11 particles with the inverse-cube repulsion 1/r³ in a periodic 2D cell

11 identical classical particles lie in a periodic cell of area 11, which is a 1 : √3 rectangle. They and their images interact by v(r) = 1/r³. Enclose e₀, the least value of the energy per particle e.

Bounds, including those on the frustration, are rounded outwards (lower ones down, upper ones up). Gaps come from the printed bounds.

The edges are 2.52, 4.365, and the wave exp(2πik·x) with indices (n₁ n₂) has k² = q/19.053, where q = 3n₁² + n₂². Take Ewald's split v = s + w with s = ∫ exp(−τr²) τ^(1/2) dτ/Γ(3/2) over τ > π, and let a hat denote the Fourier transform. Then e = b + ½ Σ s(r) + ½ Σ m ŵ(k). The first sum is over a particle's partners and images, averaged over particles, and the second over k ≠ 0, with m = |Σ exp(2πik·x)|²/121. The constant is b = [ŵ(0) − w(0)]/2 = 4.18879. Both sums are nonnegative, so e₀ ≥ 4.188.

A Bravais lattice fits if its reciprocal basis has integer indices with determinant ±11. The best found are:
basis | q | first three r (partners) | ½ Σ s | ½ Σ m ŵ | e, at most
(1 4) (2 −3) | 19, 21 | 0.999 (2), 1.05 (2), 1.212 (2) | 0.17894 | 0.11481 | 4.4826
(2 −1) (1 5) | 13, 28 | 0.826 (2), 1.212 (2), 1.431 (2) | 0.4292 | 0.2335 | 4.852
(1 3) (3 −2) | 12, 31 | 0.794 (2), 1.276 (2), 1.394 (2) | 0.5435 | 0.2835 | 5.016
(1 2) (3 −5) | 7, 52 | 0.606 (2), 1.212 (2), 1.652 (2) | 2.309 | 0.894 | 7.40
None of 304 numerical descents beats the first.

Following Delsarte and Yudin, move a function g(x) = Σ g_k cos(2πk·x)/11 from the first sum to the second. Both stay nonnegative if g lies below s summed over images and g_k ≥ −ŵ(k), and the bound rises by [g₀ − g(0)]/2. Linear programs find g, and Taylor bounds on boxes prove the inequality. Gaps are relative to the 0.294 between b and the upper bound. Unused waves have g_k = 0, so their ½ Σ m ŵ is dropped, which is listed for the best trial on the same scale. The relaxed (dual) optimum can give an unused wave an impossible m ≤ −0.002, and the first with k² < 5.5 is named.
q up to | waves | lower bound | gap | dropped | violated | seconds
4 | 10 | 4.223 | 88% | 39% | m(1 2) = −0.56 | 0.07
12 | 22 | 4.348 | 46% | 39% | m(2 1) = −0.19 | 0.1
21 | 40 | 4.4441 | 13% | 3.6% | m(3 2) = −0.22 | 0.1
39 | 74 | 4.4753 | 2.5% | under 0.1% | m(3 4) = −0.0035 | 0.2
64 | 120 | 4.4782 | 1.5% | under 0.1% | m(5 1) = −0.029 | 0.6
93 | 172 | 4.4783 | 1.5% | under 0.1% | m(5 5) = −0.075 | 0.5
So 4.4783 ≤ e₀ ≤ 4.4826.

Some waves of the best certificate, with m averaged over those related by symmetry (uncertified; 0 means zero within the solvers' tolerance):
indices | number | q | k | ŵ | ŵ + g_k | m, relaxed | m, trial
(0 1) | 2 | 1 | 0.229 | 5.54 | 6.20 | 0 | 0
(1 0) | 2 | 3 | 0.397 | 2.65 | 3.03 | 0 | 0
(0 2) | 2 | 4 | 0.458 | 1.96 | 2.27 | 0 | 0
(1 1) | 4 | 4 | 0.458 | 1.96 | 2.21 | 0 | 0
(1 2) | 4 | 7 | 0.606 | 0.883 | 0.917 | 0 | 0
(0 3) | 2 | 9 | 0.687 | 0.545 | 0.577 | 0 | 0
(1 3) | 4 | 12 | 0.794 | 0.275 | 0.182 | 0 | 0
(2 0) | 2 | 12 | 0.794 | 0.275 | 0.110 | 0 | 0
(2 1) | 4 | 13 | 0.826 | 0.221 | 0.0706 | 0 | 0
(0 4) | 2 | 16 | 0.916 | 0.116 | 0.0603 | 0 | 0
(2 2) | 4 | 16 | 0.916 | 0.116 | 0 | 0.090 | 0
(1 4) | 4 | 19 | 0.999 | 0.0625 | 0 | 0.28 | 0.50
(2 3) | 4 | 21 | 1.050 | 0.0417 | 0 | 0.50 | 0.50
(0 5) | 2 | 25 | 1.145 | 0.0188 | 0 | 0.36 | 0
(3 0) | 2 | 27 | 1.190 | 0.0127 | 0.0035 | 0 | 0
(1 5) | 4 | 28 | 1.212 | 0.0105 | 0 | 0.056 | 0
(2 4) | 4 | 28 | 1.212 | 0.0105 | 0 | 0.0012 | 0
(3 1) | 4 | 28 | 1.212 | 0.0105 | 0 | 0.41 | 0.50
(3 2) | 4 | 31 | 1.276 | 0.00589 | 0 | 0.031 | 0
Over all waves, and from unrounded values, the trial's ½ Σ (ŵ + g_k) m is under 1% of the gap, and its pairs' s − g is the rest.

The infinite triangular crystal has e = 4.4464. This cell provably frustrates it, by between 0.031 and 0.037 per particle.